A moment hierarchy for spins 1/2 on a fullerene cage of 12 pentagons and 8 hexagons

All 36 sites have spin s = 1/2. H = Σ J Sᵢ·Sⱼ over 54 bonds:
J = 1 on the path 1–2–…–36, 1–9, 1–12, 2–6, 3–14, 4–16, 5–29, 7–30, 8–33, 10–34, 11–22, 13–21, 15–20, 17–28, 18–26, 19–24, 23–35, 25–36, 27–31, 32–36
It has 6.9×10¹⁰ states and 8 site symmetries. Enclose its ground-state energy E₀.

Bounds are rounded outwards (lower ones down, upper ones up). Gaps and percentages come from the printed bounds.

Luttinger–Tisza. As a matrix, J + diag(μ) ⪰ 0 for μ = 2.86 on {1,2,16,17,22,23,31,32}, 2.41 on {3,4,11,12,27,28,35,36}, 2.4 on {5,6,9,10,13,14,15,18,21,24,25,26,29,30,33,34} and 2.81 on {7,8,19,20}. Then H + ½Σ μSᵢ² is a sum of squares, and E₀ ≥ −½Σ μ s(s+1) = −½(8×2.86×0.75 + 8×2.41×0.75 + 16×2.4×0.75 + 4×2.81×0.75) ≥ −34.425. With s² instead, unentangled states have ⟨H⟩ ≥ −11.475.

Or split H into solvable pieces and their symmetry images, and add up the minima. S(A) sums the spins on the sites A:
  0.5 S₁·S(2,9,12) ≥ −0.5×(1/2)×(3/2 + 1) = −0.625 [8 images]
  0.5 S₃·S(2,4,14) ≥ −0.5×(1/2)×(3/2 + 1) = −0.625 [8 images]
  0.5 S₅·S(4,6,29) ≥ −0.5×(1/2)×(3/2 + 1) = −0.625 [8 images]
  0.5 S₆·S(2,5,7) ≥ −0.5×(1/2)×(3/2 + 1) = −0.625 [8 images]
  0.5 S₇·S(6,8,30) ≥ −0.5×(1/2)×(3/2 + 1) = −0.625; likewise S₈·S(7,9,33), S₁₉·S(18,20,24) and S₂₀·S(15,19,21)
Pairs in several pieces get their full J: 2×0.5 = 1 on 1–2, 1–9, 1–12, 3–4, 3–14, 5–6, 5–29, 6–7, 7–8 (and pairs equivalent by symmetry). So E₀ ≥ −8×0.625 − 8×0.625 − 8×0.625 − 8×0.625 − 4×0.625 = −22.5. Luttinger–Tisza's optimum would make 0.5 S₁·S(2,9,12) ≈ −1.07, below its minimum.

Singlets on 1–12, 2–6, 3–14, 4–16, 5–29, 7–30, 8–9, 10–34, 11–22, 13–21, 15–20, 17–28, 18–26, 19–24, 23–35, 25–36, 27–31, 32–33 give E₀ ≤ −18×0.75 = −13.5.

Matrix-product states of spin 0 keeping 10, 30, 100 and 300 multiplets (45 s) certify E₀ ≤ −17.218, −17.832, −18.062 and −18.106. From below, minimize ⟨H⟩ over moments that obey ⟨O†O⟩ ≥ 0 for O in a growing span of operators, and two commutator conditions that any ground state meets. Quadratics are Sᵢ·Sⱼ, Sᵢ×Sⱼ and the symmetric traceless tensors SᵢᵃSⱼᵇ. Gaps are relative to the best trial energy, −18.106:
  the identity and the 36 spins, which is Luttinger–Tisza with the best μ (90 moments, <0.1 s): E₀ ≥ −34.414, gap 90%
  + quadratics on the 54 bonds (642 moments, 0.3 s): E₀ ≥ −20.393, gap 13%
  + ⟨[H, Sᵢ·Sⱼ×Sₖ]⟩ = 0 on connected sites, where it needs no new moments (642 moments, 0.3 s): no equation qualifies yet, so no gain
  + ⟨[O†, [H, O]]⟩ ≥ 0 on bonds (656 moments, 0.5 s): E₀ ≥ −19.801, gap 9.4%
So −0.5501 ≤ E₀/36 ≤ −0.5029. Entanglement gains at least −11.475 + 18.106 = 6.631, and the enclosure's width, 1.695, is 26% of that.

The quadratics gain 14.021 in reaching −20.393. That bound barely changes without Sᵢ·Sⱼ, falls to −23.251 (20% of the gain lost) without Sᵢ×Sⱼ and barely changes without the tensors.

Uncertified mean ⟨Sᵢ·Sⱼ⟩ in the last relaxation (trial state in brackets), for 68 of the 630 pairs:
  distance 1: −0.387 (−0.324) on 4 pairs like 1–2, −0.371 (−0.404) on 8 pairs like 1–9, −0.369 (−0.366) on 8 pairs like 1–12, −0.346 (−0.096) on 4 pairs like 3–4, −0.373 (−0.486) on 8 pairs like 3–14, −0.338 (−0.157) on 8 pairs like 5–6, −0.376 (−0.365) on 4 pairs like 5–29
  distance 2: 0.192 (0.167) on 8 pairs like 1–3
  distance 3: −0.073 (−0.005) on 8 pairs like 1–4
  distance 4: 0.089 (0.035) on 8 pairs like 1–15
The pieces' gap of 24% arises as the trial state's unrounded correlations give 0.5 S₁·S(2,9,12) ≈ −0.55 against −0.625, 0.5 S₃·S(2,4,14) ≈ −0.47 against −0.625, 0.5 S₅·S(4,6,29) ≈ −0.50 against −0.625, 0.5 S₆·S(2,5,7) ≈ −0.47 against −0.625 and 0.5 S₇·S(6,8,30) ≈ −0.54 against −0.625.

With ⟨H⟩ at most the trial energy, quadratics and commutators certify that in any ground state ⟨Sᵢ·Sⱼ⟩, averaged over the 4 pairs like 3–4, is in [−0.718, 0.212], which leaves its sign open. Likewise S(S+1) ≤ 53.4, so the total spin is at most 6.